Confining the equilibrium size of ³Eu in two electrons on five charges 1/2 (centred square)

Two electrons move in the continuum around fixed point charges: X(2), X(3), X(4) and X(5) go round a square, at a distance R from X(1) at its centre. In atomic units Ĥ = h₁ + h₂ + 1/r₁₂ + C/R, with h = −∇²/2 − (1/2)/r_X(1) − (1/2)/r_X(2) − (1/2)/r_X(3) − (1/2)/r_X(4) − (1/2)/r_X(5). Here C/R is the centres' exact repulsion, so C is 4·(1/4)/1 + 4·(1/4)/1.414 + 2·(1/4)/2 ≈ 1.957. The point group is D4h, with X(1) at (0, 0, 0)R and X(2) at (1.00, 0, 0)R and the others placed by symmetry. E(R) is the lowest level in ³Eu (transforming like x). Where is its minimum, with the shape held fixed?

Bounds are rounded outwards (lower ones down, upper ones up), C is rounded down in the bound for small R, and each chord's constant term comes from its rounded slope. Gaps and percentages come from the printed numbers, and the gaps are rounded up.

At each size, h is replaced by certified lower bounds on its levels, and 1/r₁₂ by the smaller (Q r₁₂ Q)⁻¹ on a set Q of orbital pairs. That is Bazley's lower bound on E, and it also gives a ρ below the next level. A normalized ψ of K correlated Gaussians gives the upper bound λ, with residual r = (Ĥ − λ)ψ. For a shift c that makes Ĥ + c positive, (Ĥ − E)(Ĥ − ρ)/(Ĥ + c) ≥ 0. This weighted form of Temple's inequality puts E within the gap μ(ρ + c)/(ρ − λ) of λ, for a certified μ ≥ ⟨r|(Ĥ + c)⁻¹|r⟩, rounded up far enough to cover the rounding of λ. An uncertified scan with a small basis locates the well and guides the choice of sizes. At R = 2.91, where ρ = −0.269 and c = 1.498:

K | λ | weighted gap
8 | −0.4374 | 0.00519·1.229/0.1684 ≤ 0.0379
16 | −0.43946 | 0.00136·1.229/0.17046 ≤ 0.00981
32 | −0.43994 | 0.000260·1.229/0.17094 ≤ 0.00187
64 | −0.440043 | 3.41×10⁻⁵·1.229/0.171043 ≤ 0.000246
128 | −0.4400548 | 4.42×10⁻⁶·1.229/0.1710548 ≤ 0.0000318
256 | −0.44005633 | 6.42×10⁻⁷·1.229/0.17105633 ≤ 0.00000462

The well's lowest upper bound is U = −0.44005633, at R = 2.91. Other sizes, each with its own c, can do with fewer Gaussians where they lie well above that:

R | Bazley | ρ | K | λ | weighted gap | best lower bound L | seconds
0.8 | 0.3441 | 0.554 | 8 | 0.3534 | 0.0113·3.408/0.2006 ≤ 0.1920 | 0.3441 | 12
1.9 | −0.3902 | −0.163 | 8 | −0.3844 | 0.00711·1.677/0.2214 ≤ 0.0539 | −0.3902 | 15
2.65 | −0.4399 | −0.260 | 128 | −0.4380038 | 3.83×10⁻⁶·1.312/0.1780038 ≤ 0.0000283 | −0.4380321 | 49
2.85 | −0.4417 | −0.267 | 256 | −0.43995848 | 5.80×10⁻⁷·1.257/0.17295848 ≤ 0.00000422 | −0.43996270 | 160
2.893 | −0.4417 | −0.268 | 256 | −0.44004840 | 6.21×10⁻⁷·1.246/0.17204840 ≤ 0.00000450 | −0.44005290 | 140
2.91 | −0.4420 | −0.269 | 256 | −0.44005633 | 6.42×10⁻⁷·1.229/0.17105633 ≤ 0.00000462 | −0.44006095 | 140
2.928 | −0.4417 | −0.269 | 256 | −0.44004838 | 7.01×10⁻⁷·1.233/0.17104838 ≤ 0.00000506 | −0.44005344 | 130
2.975 | −0.4417 | −0.270 | 256 | −0.43995225 | 6.19×10⁻⁷·1.223/0.16995225 ≤ 0.00000446 | −0.43995671 | 150
3.2 | −0.4398 | −0.274 | 128 | −0.4382046 | 4.38×10⁻⁶·1.165/0.1642046 ≤ 0.0000311 | −0.4382357 | 45
4.4 | −0.4136 | −0.290 | 16 | −0.4113 | 0.00147·0.866/0.1213 ≤ 0.0105 | −0.4136 | 13
9 | −0.3225 | −0.294 | 8 | −0.3185 | 0.00544·0.849/0.0245 ≤ 0.1886 | −0.3225 | 12
19 | −0.3073 | −0.308 | 32 | −0.276 | no bound | −0.3073 | 21
40 | −0.2628 | −0.263 | 8 | −0.2613 | no bound | −0.2628 | 18

Scaling lengths by R turns R²Ĥ into a kinetic energy plus R times a fixed potential, so R²E is concave and lies above its chords. Between sizes a and b, R²(E − U) is therefore at least its own chord less |U|(R − a)(b − R). Give each size with L > U the reach w = R√((L − U)/|U|), rounded down. By Cauchy–Schwarz, E stays above U between two sizes whose reaches add up to more than the step between them:

R | L − U | w | w + next w, against the step
0.8 | 0.78415633 | 1.06 | 1.699 > 1.1
1.9 | 0.04985633 | 0.639 | 0.818 > 0.75
2.65 | 0.00202423 | 0.179 | 0.2205 > 0.2
2.85 | 0.00009363 | 0.0415 | 0.04957 > 0.043
2.893 | 0.00000343 | 0.00807 | —
2.91 | −0.00000462 | no reach | —
2.928 | 0.00000289 | 0.0075 | 0.0522 > 0.047
2.975 | 0.00009962 | 0.0447 | 0.2497 > 0.225
3.2 | 0.00182063 | 0.205 | 1.275 > 1.2
4.4 | 0.02645633 | 1.07 | 5.72 > 4.6
9 | 0.11755633 | 4.65 | 15.05 > 10
19 | 0.13275633 | 10.4 | 35.7 > 21
40 | 0.17725633 | 25.3 | —

For small R, uniting the centres and dropping the electrons' repulsion (1s 2s, charge 5/2) gives E ≥ −3.90625 + 1.9571/R, which is at least 0.00 up to R = 0.5. Its reach there is 0.5, and 1.56 > 0.3 joins it to R = 0.8. For large R, the lowest level of h is above −0.1751 at R = 40 and never falls on stretching (Lieb and Simon), so from there on E ≥ −0.3502 > U. Over all R, then, E is lowest between R = 2.893 and 2.928 (±0.60%). The chords there, rounded down to R²E ≥ 3.71624318 − 2.55763688R and 3.73912169 − 2.56549891R, keep E above −0.4400618 and −0.4400623, so that minimum is in [−0.4400623, −0.44005633]. The minimum is between 0.19005633 and 0.1900623 below separated centres with one 1s electron on a charge 1/2 and one 1s electron on another charge 1/2 (−1/8 − 1/8 = −0.25), a depth known to ±0.0016%. Other ways of breaking up, or of changing shape, may lie lower. Bazley's bounds alone first exceed U at R = 2.65 and 3.2, going outwards.